The ground-state spin of Cr₈ as an 8-site fragment of the face-centred cubic lattice

All 8 sites are Cr³⁺ (s = 3/2). H = Σ J Sᵢ·Sⱼ over 12 bonds (model values, cm⁻¹):
J = 10 on 1–2, 1–4, 1–5, 2–3, 2–5, 3–5, 4–6, 4–7, 5–7, 6–7, 6–8, 7–8
Without diagonalizing, which total spin from 0 to 12 has the least energy E(S)? M is the total Sᶻ.

Bounds are rounded outwards (lower ones down, upper ones up). Differences and the percentage come from the printed bounds.

Lieb–Mattis fails on the loop 1–2–5–1, with its 3 antiferromagnetic bonds. A best collinear state turns 2, 4, 5, 8 down and frustrates 2–5, 6–7, for an energy −270 + 2×45 = −180 and |M| = 0.

S(A) sums the spins on the sites A, and a ⊗ b → c gives the sizes of two spins and of their sum. In a coupled state Sᵢ acts as gᵢS(A) (projection theorem), with g = 1 at first. Joining A to B adds the energy K times the product S(A)·S(B), where K = Σ J gᵢgⱼ over the bonds between them:
  Align S(1,3) to 3: g = 1/2.
  Align S(4,8) to 3: g = 1/2.
  S(4,8) with S₆, 3 ⊗ 3/2 → 3/2: product (3.75 − 12 − 3.75)/2 = −6, K = 2×10×(1/2) = 10, energy −60; g scales by (12 − 6)/3.75 = 8/5 and −3/5.
  S(4,6,8) with S₅, 3/2 ⊗ 3/2 → 3: product (12 − 3.75 − 3.75)/2 = 2.25, K = 0, energy 0; g scales by 1/2 and 1/2.
  S(4,5,6,8) with S₇, 3 ⊗ 3/2 → 3/2: product (3.75 − 12 − 3.75)/2 = −6, K = 2×10×(2/5) + 10×(1/2) + 10×(−3/10) = 10, energy −60; g scales by (12 − 6)/3.75 = 8/5 and −3/5.
  S₂ with S(4…8), 3/2 ⊗ 3/2 → 3: product (12 − 3.75 − 3.75)/2 = 2.25, K = 10×(4/5) = 8, energy 18; g scales by 1/2 and 1/2.
  S(1,3) with S(2,4…8), 3 ⊗ 3 → 0: product (0 − 12 − 12)/2 = −12, K = 2×10×(1/2)×(1/2) + 10×(8/25)×(1/2) + 2×10×(2/5)×(1/2) = 10.6, energy −127.2.
So min E ≤ −2×60 + 18 − 127.2 = −229.2, with S = 0. A matrix-product state certifies E(0) ≤ −233.64. Any sector with a lower bound above that is out.

Split H − 35M into solvable pieces, whose minima add up to a lower bound. M′ is a piece's own M:
  10 S₁·S₄ − 17M′ is least at 3/2 ⊗ 3/2 → 1: 10×(−2.75) − 17×1 = −44.5
  6 S₂·S₃ − 12M′ is least at 3/2 ⊗ 3/2 → 1: 6×(−2.75) − 12×1 = −28.5; likewise S₆·S₈
  6 S₃·S₅ − 12M′ is least at 3/2 ⊗ 3/2 → 1: 6×(−2.75) − 12×1 = −28.5; likewise S₇·S₈
  10 S₅·S₇ is least at 3/2 ⊗ 3/2 → 0: 10×(−3.75) = −37.5
  4 S(1,2,5)² − 12M′ is least at spin 1/2: 4×0.75 − 12×(1/2) = −3; likewise S(4,6,7)²
  S(2,3,5)² − 5M′ is least at spin 3/2: 3.75 − 5×(3/2) = −3.75; likewise S(6,7,8)²
  2 S(1,3)·S(2,5) − 6M′ is least at 3 ⊗ 3 → 2: 2×(−9) − 6×2 = −30; likewise S(4,8)·S(6,7)
Bonds in several pieces get their full J: 8 + 2 = 10 on 1–2, 1–5, 2–5; 6 + 2×2 = 10 on 2–3, 3–5 (and bonds equivalent by symmetry). The pieces' fields total 17 + 12 + 6 = 35 on 1, 4; 2×12 + 6 + 5 = 35 on 2, 3, 5, 6, 7, 8. Subtract the squares' s(s+1) terms, 112.5. The sum is −44.5 − 2×28.5 − 2×28.5 − 37.5 − 2×3 − 2×3.75 − 2×30 − 112.5 = −382, so at M = S, E(S) ≥ −382 + 35S. That reaches −233.64 at S ≈ 4.24, and excludes S ≥ 5.

A moment bound minimizes ⟨H⟩ requiring only ⟨O†O⟩ ≥ 0 for spin polynomials O of a given degree (at degree 3, scalars and vectors on connected sites), and that S² acts as S(S+1) in the moments used. Optimality adds two facts about a sector's lowest state: ⟨[H, Sᵢ·Sⱼ×Sₖ]⟩ = 0, and ⟨[O, [H, O]]⟩ ≥ 0 for O = Σ c Sᵢ·Sⱼ. Certified bounds on E(S) (costs are for S = 0), with a dash where one wasn't run:
S | multiplets | degree 1 (16 moments, <0.1 s) ≥ | degree 2 (230, 0.1 s) ≥ | + optimality (230, 0.2 s) ≥ | + degree 3 (1052, 2 s) ≥ | trial ≤
0 | 364 | −300.01 | −234.59 | −234.32 | −233.68 | −233.64
1 | 1000 | −294.88 | −229.08 | −228.76 | −227.86 | −227.48
2 | 1400 | −284.27 | −217.72 | – | – | –
3 | 1505 | −267.99 | −200.46 | – | – | –
4 | 1351 | −245.98 | −177.28 | – | – | –
The spins not listed are already excluded.

Degree 1 removes none; degree 2 removes S = 1 to 4. E(0) is enclosed to 0.04 cm⁻¹ (0.017% of 233.64). So the ground state has S = 0, as the collinear state suggests. The lowest level of another spin lies between −227.86 + 233.64 = 5.78 and −227.48 + 233.68 = 6.2 cm⁻¹ higher.

Uncertified, symmetrized ⟨Sᵢ·Sⱼ⟩ at S = 0 in the last relaxation (trial state in brackets), for one bond of each symmetry class: −2.73 (−2.73) on 1–2, −2.55 (−2.55) on 1–4, −2.55 (−2.55) on 1–5, −3.12 (−3.12) on 2–3, 1.96 (1.97) on 2–5, −2.55 (−2.55) on 3–5, −2.83 (−2.83) on 5–7.